Random isotopes in a harmonic edge-centred diamond lattice: the zero-point energy

Atoms of mass 1 on the infinite edge-centred diamond lattice (a B site divides each bond of a diamond lattice of A sites) have one displacement x each. An A site (1/3 of all) has 4 neighbours, and a B site has 2 neighbours. A bond costs ½K(x_i − x_j)², with K = 1. Independently, with probability 1/2, each atom has its mass multiplied by 1/9.
Bound the quantum ground-state energy per atom, e, with ħ = 1.

Bounds and ranges, including those in percent, are rounded outwards (lower ends down, upper ends up). Gaps and other percentages come from the printed bounds.

Let ξ = 1 or 9 be the factor on an atom's inverse mass, so that ξ_k = ⟨ξᵏ⟩ = 5, 41, 365, 3281, 29525. With D the force-constant matrix in mass-weighted coordinates, e = ½ tr √D per atom. This is 0.75778 to 0.75789 if every ξ = 1, and 2.27336 to 2.27366 if every ξ = 9. It is jointly concave in the ξ's and, as a trace norm, jointly convex in their square roots. By Jensen's inequality, the uniform crystal with ξ = 5 gives e ≤ 1.695, and that with ξ = 4 = ⟨√ξ⟩² gives e ≥ 1.515. The latter is also the energy of two pure domains, up to rounding.

At most μ₀ = 1 mode per atom can have ω > 0. The moments μ_k = tr Dᵏ per atom are sums over closed walks on the atoms. Staying has the weight 4/m on A and 2/m on B, and stepping along a bond −K/m. Using one atom j times brings a factor ξ_j:
μ₁ = (8/3)ξ₁ = 40/3
μ₂ = 8ξ₂ + (8/3)ξ₁² = 1184/3
μ₃ = (80/3)ξ₃ + 24ξ₁ξ₂ = 43960/3
μ₄ = 96ξ₄ + (320/3)ξ₁ξ₃ + (136/3)ξ₂² + (32/3)ξ₁²ξ₂ = 1790344/3
μ₅ = (1088/3)ξ₅ + 480ξ₁ξ₄ + 360ξ₂ξ₃ + (280/3)ξ₁²ξ₃ + (200/3)ξ₁ξ₂² = 76144600/3

Now 2e sums ω over the modes, and μ_k sums ω²ᵏ. By Hölder's inequality, e ≤ ½√(μ₀μ₁) ≤ 1.8258 and e ≥ ½√(μ₁³/μ₂) ≥ 1.2253. Polynomials that are nonnegative for ω ≥ 0 and have no odd power beyond ω, summed over the modes, do better:
(ω − 2)²(ω − 6)²(ω² + 16ω + 76) = ω⁶ − 92ω⁴ + 3760ω² − 12288ω + 10944 ≥ 0, so 24576e ≤ 10944μ₀ + 3760μ₁ − 92μ₂ + μ₃, or e ≤ 1.6041.
ω(ω − 4)²(ω − 7)²(149ω³ + 3278ω² + 25589ω + 74536) = 149ω⁸ − 20154ω⁶ + 987029ω⁴ − 25852400ω² + 58436224ω ≥ 0, so 116872448e ≥ 25852400μ₁ − 987029μ₂ + 20154μ₃ − 149μ₄, or e ≥ 1.3823.

Such polynomials with n double roots need the moments up to μ_2n, and the best roots are Gauss nodes. The moments are exact, from an expansion in the fluctuations of ξ with the listed number of terms.
n | μ_2n/μ_(2n−1) | terms | e ≥ | e ≤ | gap/upper bound | seconds from n − 1 to n
2 | 40.7 | 52 | 1.396 | 1.601 | 13% | 0.002
3 | 43.5 | 224 | 1.451 | 1.549 | 6.3% | 0.002
4 | 44.4 | 856 | 1.492 | 1.541 | 3.2% | 0.004
5 | 45.0 | 3424 | 1.5053 | 1.5347 | 1.9% | 0.008
6 | 45.5 | 12592 | 1.5137 | 1.5329 | 1.3% | 0.03
8 | 46.3 | 178732 | 1.5220 | 1.5307 | 0.57% | 0.5
10 | 46.9 | 2508156 | 1.5252 | 1.5300 | 0.31% | 9
In all, 1.5252 ≤ e ≤ 1.5300.

The random mixture lies 0.6% to 1.0% above two pure domains, so zero-point motion strictly favours demixing. At other probabilities, with n = 9 or the domains for the lower bound:
probability | μ₁ | μ₂ | e ≥ | e ≤ | excess over domains
0.1 | 4.8 | 80.64 | 0.9093 (domains) | 0.9150 | at most 0.63%
0.25 | 8 | 192 | 1.1401 | 1.1476 | 0.2% to 1.0%
0.75 | 56/3 | 1856/3 | 1.9019 | 1.9059 | 0.3% to 0.7%
0.9 | 328/15 | 57248/75 | 2.12523 | 2.12762 | 0.1% to 0.3%